Is Seidl's plan optimal for three particles with a Lorentzian repulsion?

On a continuous line, the unit cells from x = 0 to 9 have constant densities ρ = A 0.15, B 0.25, C 0.4, D 0.45, E 0.5, F 0.45, G 0.4, H 0.25, J 0.15. Pairs at distance d repel with w = 20.25/(d² + 20.25). V is the least mean repulsion of any plan, a joint distribution of the 3 positions with density ρ.

Bounds on V are rounded outwards (lower ones down, upper ones up), and percentages come from the printed numbers. Numbers after “at least” are rounded down, and those after “within” up, as is the constant κ.

With ∫xρ = 13.5 and ∫x²ρ = 74.400, the mean d² of a pair is at most (74.400 − 182.25/3) = 13.65, which would need a fixed centre of mass. As w is falling and convex in d², V ≥ 1.792.

The running totals of ρ are 0.15, 0.4, 0.8, 1.25, 1.75, 2.2, 2.6, 2.85, 3. Seidl's plan puts particles where they reach t, t + 1 and t + 2, for t uniform in (0, 1), moving linearly through
t | positions | repulsion, at the unrounded positions
0 | 0, 3.44, 5.56 | 1.846
0.15 | 1, 3.78, 5.89 | 2.002
0.2 | 1.2, 3.89, 6 | 2.024
0.25 | 1.4, 4, 6.13 | 2.043
0.4 | 2, 4.3, 6.5 | 2.100
0.6 | 2.5, 4.7, 7 | 2.100
0.75 | 2.88, 5, 7.6 | 2.043
0.8 | 3, 5.11, 7.8 | 2.024
0.85 | 3.11, 5.22, 8 | 2.002
1 | 3.44, 5.56, 9 | 1.846
Integrating over t gives V ≤ 2.023025. The plan would be optimal if w were convex in d, but w is concave below d ≈ 2.60. The tangent at d = 4.5 stays under w down to 0, and using it on that stretch makes w convex and gives V ≥ 1.933198. The two differ because neighbours come within 2.12.

A plan on cell centres becomes a continuous one, with the same distances, when all particles slide together across their cells. This one gives V ≤ 2.014:
probability | cells | d | repulsion, rounded
0.15 | AFF | 5, 5, 0 | 0.448 + 0.448 + 1.000 = 1.896
0.2 | BEG | 3, 5, 2 | 0.692 + 0.448 + 0.835 = 1.975
0.05 | BFF | 4, 4, 0 | 0.559 + 0.559 + 1.000 = 2.118
0.05 | CDG | 1, 4, 3 | 0.953 + 0.559 + 0.692 = 2.204
0.1 | CEG | 2, 4, 2 | 0.835 + 0.559 + 0.835 = 2.229
0.2 | CEH | 2, 5, 3 | 0.835 + 0.448 + 0.692 = 1.975
0.05 | CFG | 3, 4, 1 | 0.692 + 0.559 + 0.953 = 2.204
0.05 | DDH | 0, 4, 4 | 1.000 + 0.559 + 0.559 = 2.118
0.15 | DDJ | 0, 5, 5 | 1.000 + 0.448 + 0.448 = 1.896

For a lower bound, take any plan and round each coordinate up or down at random, independently and without bias, to a mesh of spacing h. That adds a variance of h²/6 on average, so if w″ ≤ κ the repulsion rises by at most κh²/6 for each pair, or κh²/2 in all. Here w″ peaks at d² = 20.25, and κ = 0.0247 suffices. Whatever the plan, each cell's weight goes equally to its ends, giving node occupations m. So for any potential u on the nodes, the rounded plan costs at least the mesh bound, Σmu + min(repulsion − Σu), minimized over all their configurations. For h = 1, with an optimal u rounded:
x = 0, 1, 2, 3, 4, 5, 6, 7, 8, 9: m = 0.075, 0.2, 0.325, 0.425, 0.475, 0.475, 0.425, 0.325, 0.2, 0.075; u = 0, 0.205, 0.45, 0.679, 0.766, 0.766, 0.679, 0.45, 0.205, 0
Rounded down, Σmu is 1.6793 and the minimum is 0.3086, with particles at 0, 4 and 6.

Finer meshes, with upper bounds from sliding plans across cells of side h (the best of which stands for V in gap/V), give
h | nodes | mesh bound | κh²/2, rounded up | V ≥ | V ≤ | gap/V | time
1 | 10 | 1.987 | 0.013 | 1.974 | 2.014 | 2.0% | 0.01 s
1/2 | 19 | 1.9980 | 0.0031 | 1.9949 | 2.0037 | 0.44% | 0.02 s
1/4 | 37 | 1.99990 | 0.00078 | 1.99912 | 2.00149 | 0.12% | 0.03 s
1/8 | 73 | 2.00052 | 0.00020 | 2.00032 | 2.00090 | 0.029% | 0.1 s
1/16 | 145 | 2.000669 | 0.000049 | 2.000620 | 2.000763 | 0.0071% | 0.4 s
1/32 | 289 | 2.000706 | 0.000013 | 2.000693 | 2.000731 | 0.0019% | 3 s

In the finest mesh plan, particles can coincide, and the centre of mass has variance 0.24, against 0.65 in Seidl's. A particle's mean distance to its nearest neighbour, by its cell, is (uncertified)
cell | A | B | C | D | E | F | G | H | J
Seidl's plan | 3.11 | 2.55 | 2.20 | 2.11 | 2.19 | 2.11 | 2.20 | 2.55 | 3.11
mesh plan | 4.00 | 3.76 | 1.93 | 0.52 | 1.90 | 0.52 | 1.93 | 3.76 | 4.00

The best of these bounds are 2.000693 ≤ V ≤ 2.000731, so Seidl's plan is too high by at least 1.1%. Changing the range in w = s/(d² + s), and taking the better of the mesh h = 1/16 and the bounds from Seidl's plan:
s | V ≥ | V ≤ | Seidl's plan | which is
2.25 | 0.6639 | 0.6640 | 0.6640 | optimal, as the tangent at d = 1.5 leaves w unchanged at all its distances
6.25 | 1.26220 | 1.26232 | 1.26232 | within 0.0096%, but not proved optimal
49 | 2.4283 | 2.4285 | 2.4661 | too high by at least 1.5%
182.25 | 2.8040 | 2.8041 | 2.8245 | too high by at least 0.72%